Ground state of 5 logarithmic charges on the interval (−1, 3) beside 3 fixed charges

5 classical unit charges move on the interval (−1, 3), with the pair energy −ln|x − x′|. Each also has the energy U(x) = −5 ln|x + 1| − (1/2) ln|x| − 5 ln|x − 3|, from a charge 5 fixed at −1, a charge 1/2 fixed at 0 and a charge 5 fixed at 3. Find the lowest energy E₀, and how many charges lie on each side of 0.

Bounds, including the cost of any other n, are rounded outwards (lower ones down, upper ones up). Gaps come from the printed bounds.

With the order fixed, and the number n of charges left of 0, every term is convex, so the energy lies above its tangent plane and a stationary point is that sector's minimum. Following Stieltjes, let y = Π(x − x_i). The force on x_i from the other mobile charges is y″/(2y′), and must equal U′ = −5/(x + 1) − (1/2)/x − 5/(x − 3). So (x³ − 2x² − 3x)y″ + (21x² − 22x − 3)y′ vanishes at all 5 zeros of y, and is a multiple of y. The leading power fixes the factor as 125x + λ, with λ still free.

Moving 125xy to the left leaves a tridiagonal eigenvalue problem for λ:
1 ↦ −125x
x ↦ −104x² − 22x − 3
x² ↦ −81x³ − 48x² − 12x
x³ ↦ −56x⁴ − 78x³ − 27x²
x⁴ ↦ −29x⁵ − 112x⁴ − 48x³
x⁵ ↦ −150x⁵ − 75x⁴
The leading minors of λ minus this matrix, by the three-term recursion, are
λ
λ² + 22λ − 375
λ³ + 70λ² − 567λ − 18000
λ⁴ + 148λ³ + 2706λ² − 110340λ − 583875
λ⁵ + 260λ⁴ + 16594λ³ + 4572λ² − 11417859λ − 17010000
λ⁶ + 410λ⁵ + 53419λ⁴ + 2171772λ³ − 16617609λ² − 1489699350λ − 1281571875

The last has 6 real roots. Each gives a y with a different n, as isolating its zeros in interval arithmetic shows, so every sector is covered. Σx and E use the unrounded zeros.
λ | Σx | zeros | n | E, at least
−191.694 | −1.438 | −0.628, −0.429, −0.251, −0.109, −0.021 | 5 | −2.0791
−130.153 | 0.684 | −0.564, −0.339, −0.152, −0.031, 1.77 | 4 | −14.2355
−77.052 | 2.515 | −0.483, −0.228, −0.049, 1.311, 1.965 | 3 | −22.4644
−33.271 | 4.025 | −0.378, −0.094, 0.913, 1.512, 2.072 | 2 | −27.3137
−0.87 | 5.142 | −0.242, 0.543, 1.087, 1.619, 2.134 | 1 | −29.356952
23.04 | 5.967 | 0.231, 0.69, 1.186, 1.686, 2.174 | 0 | −29.2523
Each sector attains its E, so −29.356952 ≤ E₀ ≤ −29.356951, with n = 1. Any other n costs at least 0.10 more. For n = 1, y ≈ x⁵ − 5.142x⁴ + 8.866x³ − 5.395x² + 0.1431x + 0.4937.

Cluster bounds, for comparison. Averaging over all subsets of m charges, E is 20/(m(m − 1)) times the mean energy of a subset in the weaker field tU, with t = (m − 1)/4. The same equation gives a subset's minimum. The last column is the gap per pair, relative to the unit coupling.
m | t | best positions | minimum | factor | lower bound | gap
2 | 1/4 | 0.435, 1.925 | −3.43751 | 10 | −34.376 | 50%
3 | 1/2 | 0.321, 1.183, 2.059 | −9.45783 | 10/3 | −31.527 | 22%
4 | 3/4 | 0.265, 0.865, 1.506, 2.129 | −18.07497 | 5/3 | −30.125 | 7.7%